Ising model on the centred square lattice, with J₁, J₂, J₂′, W and h

The infinite centred square lattice consists of the integer points (x, y), of type A where x + y is even and B where it is odd, with metric R² = x² + y². Each site has a spin σ = ±1, and H = Σ J σᵢσⱼ + Σ W σᵢσⱼσₖ − Σ h σᵢ, counting each pair once, with couplings labelled by symmetry class. W acts on every image of the right triangle (0,0), (1,0), (0,1) (2 per site).

class | R² | example | pairs per site
1 | 1 | (0,0) to (1,0), A–B | 2
2 | 2 | (0,0) to (1,1), A–A | 1
2′ | 2 | (1,0) to (0,1), B–B | 1

Bound the ground-state energy per site, E₀, for (J₁, J₂, J₂′, W, h) = (6, 6, 6, −1, 1), (−3, 1, 2, 1, 1) and (3, −2, 1, 1, 17).

With spatial averages M = ⟨σ⟩, C = ⟨σᵢσⱼ⟩ and T = ⟨σᵢσⱼσₖ⟩, the energy per site is E = 2J₁C₁ + J₂C₂ + J₂′C₂′ + 2WT − (1/2)hM_A − (1/2)hM_B. An inequality that holds in every state of a small cluster can be averaged over all the cluster's symmetry images. That makes it a linear constraint on these moments in any configuration, periodic or not. Below, a, b, c, … are the values on a cluster's sites, in order, and brackets give the classes of their pairs. Each step adds a constraint that the last optimum violates, and minimizes E again. The steps were picked from a wider search, with the final certificate known.

For (6, 6, 6, −1, 1), E = −(1/2)M_A − (1/2)M_B + 12C₁ + 6C₂ + 6C₂′ − 2T. Term by term, E ≥ −27 at the moments (M_A, M_B, C₁, C₂, C₂′, T) = (1, 1, −1, −1, −1, 1).
On the pair a (0,0), b (1,1) [types AA; in class 2], L₁ = ⟨(1−a)(1−b)⟩ = 1 − 2M_A + C₂ ≥ 0. It was −2 at the last optimum; now linear programming gives E ≥ −53/2 at (0, 1, −1, −1, −1, 1).
On (1,0), (0,1) [types BB; in class 2′], L₂ = ⟨(1−a)(1−b)⟩ = 1 − 2M_B + C₂′ ≥ 0. It was −2; now E ≥ −26 at (0, 0, −1, −1, −1, 1).
On the right triangle a (0,0), b (1,0), c (1,1) [types ABA; ab, bc in class 1; ac in 2], ⟨(a+b+c)²⟩ = 3 + 4C₁ + 2C₂ ≥ 1, as the sum is odd, so L₃ = 1 + 2C₁ + C₂ ≥ 0. It was −2; now E ≥ −29/2 at (1, 0, −1, 1, −1, 1).
On (0,0), (1,0), (0,1) [types ABB; ab, ac in 1; bc in 2′], (a+b+c)² ≥ 1 gives L₄ = 1 + 2C₁ + C₂′ ≥ 0. It was −2; now E ≥ −14 at (0, 0, 0, −1, −1, 1).
On (0,0), (1,0), (0,1) [types ABB; ab, ac in 1; bc in 2′; abc in T], L₅ = ⟨(1−a)(1−b)(1−c)⟩ = 1 − M_A − 2M_B + 2C₁ + C₂′ − T ≥ 0. It was −1; now E ≥ −55/4 at (0, −1/2, 0, −1, −1, 1).
On the sites of L₂, L₆ = ⟨(1+a)(1+b)⟩ = 1 + 2M_B + C₂′ ≥ 0. It was −1; now E ≥ −27/2 at (−1, 0, 0, −1, −1, 1).
On the sites of L₁, L₇ = ⟨(1+a)(1+b)⟩ = 1 + 2M_A + C₂ ≥ 0. It was −2; now E ≥ −12 at (0, 0, 0, −1, −1, 0).
The certificate is E + 12 = 4L₃ + 2L₅ + (7/4)L₆ + (3/4)L₇ + (5/4)(1 + C₂) + (9/4)(1 + C₂′), in which no term is negative. From above, a search of periodic cells suggests σ = −1 only where y ≡ 0 mod 2 (4-site √2×√2 cell). Per cell 4 of 8, 4 of 4 and 4 of 4 pairs are antiparallel, which matches the optimum, so E₀ = −12.
Relative to the ordering energy (a uniformly random configuration’s energy minus this one’s), 12, the gap went 125%, 121%, 117%, 21%, 17%, 15%, 13%, 0, and dropping one constraint reopens it to 15% (L₃), 17% (L₅), 15% (L₆) or 13% (L₇). For general couplings the multipliers are J₁ + 2W on L₃, −2W on L₅, (−8W − h)/4 on L₆, (−4W − h)/4 on L₇, (4J₂ + h − 4J₁ − 4W)/4 on (1 + C₂) and (4J₂′ + 16W + h)/4 on (1 + C₂′). Varying h alone, the proof holds for −4 ≤ h ≤ 4.

For (−3, 1, 2, 1, 1), E = −(1/2)M_A − (1/2)M_B − 6C₁ + C₂ + 2C₂′ + 2T. With L₁ to L₇, E ≥ −11 at (0, 0, 1, −1, −1, −1).
On the sites of L₄, (b+c−a)² ≥ 1 gives L₈ = 1 − 2C₁ + C₂′ ≥ 0. It was −2; now E ≥ −15/2 at (0, 1, 1, −1, 1, −1).
On the sites of L₃, (a−b+c)² ≥ 1 gives L₉ = 1 − 2C₁ + C₂ ≥ 0. It was −2; now E ≥ −6 at (1, 1, 1, 1, 1, −1).
On the sites of L₅, L₁₀ = ⟨(1+a)(1−b)(1−c)⟩ = 1 + M_A − 2M_B − 2C₁ + C₂′ + T ≥ 0. It was −2; now E ≥ −11/2 at (1, 0, 1, 1, 1, −1).
On (0,0), (1,0) [types AB; in class 1], L₁₁ = ⟨(1−a)(1+b)⟩ = 1 − M_A + M_B − C₁ ≥ 0. It was −1; now E ≥ −5 at (1/3, −1/3, 1/3, −1/3, −1/3, −1).
On the square a (0,0), b (1,0), c (0,1), d (1,1) [types ABBA; ab, ac, bd, cd in 1; ad in 2; bc in 2′], ⟨(a−b−c+d−1)²⟩ = 5 − 4M_A + 4M_B − 8C₁ + 2C₂ + 2C₂′ ≥ 1, so L₁₂ = 2 − 2M_A + 2M_B − 4C₁ + C₂ + C₂′ ≥ 0. It was −4/3; now E ≥ −4 at (−1, −1, 1, 1, 1, −1).
The certificate is E + 4 = (1/12)L₆ + (1/4)L₉ + (7/6)L₁₀ + (1/6)L₁₁ + (3/4)L₁₂ + (5/6)(1 + T). Take σ = −1 everywhere. Per cell 0 of 4, 0 of 2 and 0 of 2 pairs are antiparallel, which matches the optimum, so E₀ = −4.
Relative to the ordering energy, 4, the gap went 175%, 88%, 50%, 38%, 25%, 0, and dropping one constraint reopens it to 50% (L₁₀) or 25% (L₁₂). Dropping just L₆, L₉ or L₁₁ costs nothing. As C₂′ = 1 − L₉ − 2L₁₁ + L₁₂, and C₂′ ≤ 1 always, any configuration within ε of E₀ has 1 − 12ε ≤ C₂′ ≤ 1.

For (3, −2, 1, 1, 17), E = −(17/2)M_A − (17/2)M_B + 6C₁ − 2C₂ + C₂′ + 2T. With L₁ to L₁₂, E ≥ −20 at (1, 1, 0, 1, 1, −1).
On the sites of L₁₁, L₁₃ = ⟨(1−a)(1−b)⟩ = 1 − M_A − M_B + C₁ ≥ 0. It was −1; now E ≥ −27/2 at (1, 0, 0, 1, −1, −1).
The certificate is E + 27/2 = (3/4)L₂ + (1/4)L₁₀ + (13/2)L₁₃ + (9/4)(1 − M_A) + 2(1 − C₂) + (7/4)(1 + T). Take σ = −1 only at (1,0), with periods (2,0), (0,2) (4-site √2×√2 cell). Per cell 4 of 8, 0 of 4 and 4 of 4 pairs are antiparallel, which matches the optimum, so E₀ = −27/2.
Relative to the ordering energy, 27/2, the gap went 48%, 0, and dropping one constraint reopens it to 3.7% (L₁₀) or 48% (L₁₃). Dropping just L₂ costs nothing. The simpler choice of σ = +1 everywhere has moments (1, 1, 1, 1, 1, 1), so the certificate's nonzero term is 1 + T = 2, and it lies (7/4)·2 = 7/2 above the lower bound.

The searches whose results were kept took 0.4 s.